The best shape of cluster for the periodic Anderson model on the simple cubic lattice at n = 11/6

Spin-½ electrons move on an infinite three-dimensional lattice. Each site i also has a second orbital, labelled i′. The bond vectors, in the lattice basis, are (1,0,0), (0,1,0), (0,0,1). Each site has six bonds.

  H = −Σ_bonds t T_ij + Σ_sites [U₂ d_i′ + ε′ n_i′ − v T_ii′],

with T_ij = Σ_σ (c†_iσ c_jσ + h.c.), n_i = n_i↑ + n_i↓ and d_i = n_i↑ n_i↓. Here t = 1, U₂ = 4, ε′ = −2 and v = 0.75. There are n = 11/6 electrons per site, and e is the ground-state energy per site.

Which of these clusters of four sites gives the highest lower bound on e? Sites are named by position, so 100 is the site at (1,0,0).
  (a) 000 001 010 101
  (b) 000 001 010 100
  (c) 000 001 010 011

Bounds are rounded outwards (lower ones down, upper ones up). Gaps come from the printed numbers.

Averaging a ground state over the lattice's symmetries keeps its energy and gives equivalent terms equal means. So if a cluster operator h has the same total coefficient, for each type of term, as one cell of H − μ Σ (n_i + n_i′), then e − (11/6)μ = ⟨h⟩, which is at least the lowest level λ of h over all sectors of particle number and Sᶻ. Each bound has its own best μ, and a cluster's means refer to a mixture of the lowest states of h with the right density. A cell has three bonds, so with the sites numbered as listed, equal weights are:
cluster | bonds | shape | weight of a bond | of a site
(a) | 12 13 24 | path | 1 | 1/4
(b) | 12 13 14 | star | 1 | 1/4
(c) | 12 13 24 34 | 4-ring | 3/4 | 1/4

Upper bounds come from trial states. Uncorrelated sites, filled at random so as to minimize just the on-site terms, have energy about −2.7106. A Hartree–Fock state in a doubled cell (local spins up to 0.47 per orbital, hardly any net spin) gives e ≤ −4.1228. Separate rods holding 1/2 of the bonds, in matrix-product states of bond dimension 50, give e ≤ −3.5913. A gap is the distance from a lower bound to −4.1228, relative to the energy −2.7106 + 4.1228 = 1.4122 gained over the uncorrelated sites.

Each bound is at its best μ. N lists the particle numbers in one optimal mixture, with uncertified probabilities.
cluster | equal weights | optimized weights | gap | N | seconds
(a) | −6.3437 | −6.1542 | 144% | 7 (0.67), 8 (0.33) | 10
(b) | −5.8047 | −5.5712 | 103% | 6 (0.082), 7 (0.509), 8 (0.407), others (0.002) | 21
(c) | −5.3135 | −5.3135 | 84% | 7 (0.67), 8 (0.33) | 4

Cluster (c) is best either way. Here a cluster with more bonds always gives the better optimized bound. Reweighting helps (b) most, by 0.2335.

The weights of (a), at μ = −1.4, round to
  h = −0.67(T_11′ + T_22′)/2 − 0.08(T_33′ + T_44′)/2 − 1.45 T_12 − 1.55(T_13 + T_24)/2 + 3.45(d_1′ + d_2′)/2 + 0.55(d_3′ + d_4′)/2 − 0.48(n_1′ + n_2′)/2 − 0.12(n_3′ + n_4′)/2 + 1.01(n_1 + n_2)/2 + 0.39(n_3 + n_4)/2.
With 0, 1, 2, … electrons the lowest levels are about 0.00, −1.41, −2.83, −3.15, −3.38, −3.47, −3.540, −3.587, −3.588, −3.37, −3.16, −2.61, −1.98, −0.62, 0.88, 3.24, 5.60. The proved minimum gives e ≥ −3.5882 − 1.4 × 11/6 ≥ −6.1549. A separate certificate, not shown, has less rounded coefficients, and its own minimum over all particle numbers gives −6.1542.

The weights of (b), at μ = −0.57, round to
  h = −0.75 T_11′ − 3(T_12 + T_13 + T_14)/3 + 4 d_1′ − 1.43 n_1′ + 0.57 n_1.
The levels are about 0.00, −1.98, −3.70, −4.526, −4.526, −4.526, −4.526, −4.526, −4.526, −4.526, −4.526, −4.526, −4.526, −4.526, −3.06, −0.69, 2.28. The proved minimum gives e ≥ −4.5262 − 0.57 × 11/6 = −5.5712.

For (c) the weights, at μ = −0.344, round to
  h = −0.75(T_11′ + T_22′ + T_33′ + T_44′)/4 − 3(T_12 + T_13 + T_24 + T_34)/4 + 4(d_1′ + d_2′ + d_3′ + d_4′)/4 − 1.656(n_1′ + n_2′ + n_3′ + n_4′)/4 + 0.344(n_1 + n_2 + n_3 + n_4)/4.
The levels are about 0.00, −1.45, −2.90, −3.37, −3.84, −4.27, −4.671, −4.683, −4.683, −4.51, −4.33, −3.75, −3.15, −2.51, −1.86, −0.24, 1.38. The proved minimum gives e ≥ −4.6829 − 0.344 × 11/6 ≥ −5.3136. A separate certificate with less rounded coefficients gives −5.3135.

The gap 1.1907 of (c) splits among the terms of H by the difference of their uncertified means:
term | coefficient per site | mean in the bound | in the best trial state | part of the gap
T_ii′ | −0.75 | 0.7546 | 0.4634 | 0.218
T_ij | −3 | 0.9877 | 0.6308 | 1.071
d_i′ | 4 | 0.0407 | 0.0181 | −0.090
n_i′ | −2 | 0.9737 | 0.9777 | −0.008

Two shapes can share H, each adding its own λ. Pairing (c) with (b) gains nothing at this precision. No other pair was tried.

Result: −5.3135 ≤ e ≤ −4.1228, a gap of 84%. The lower bound comes from the separate certificate for cluster (c).

With U₂ set to zero, the optimized bounds become (a) −6.3557, (b) −5.9387 and (c) −6.0080, so now (b) is best.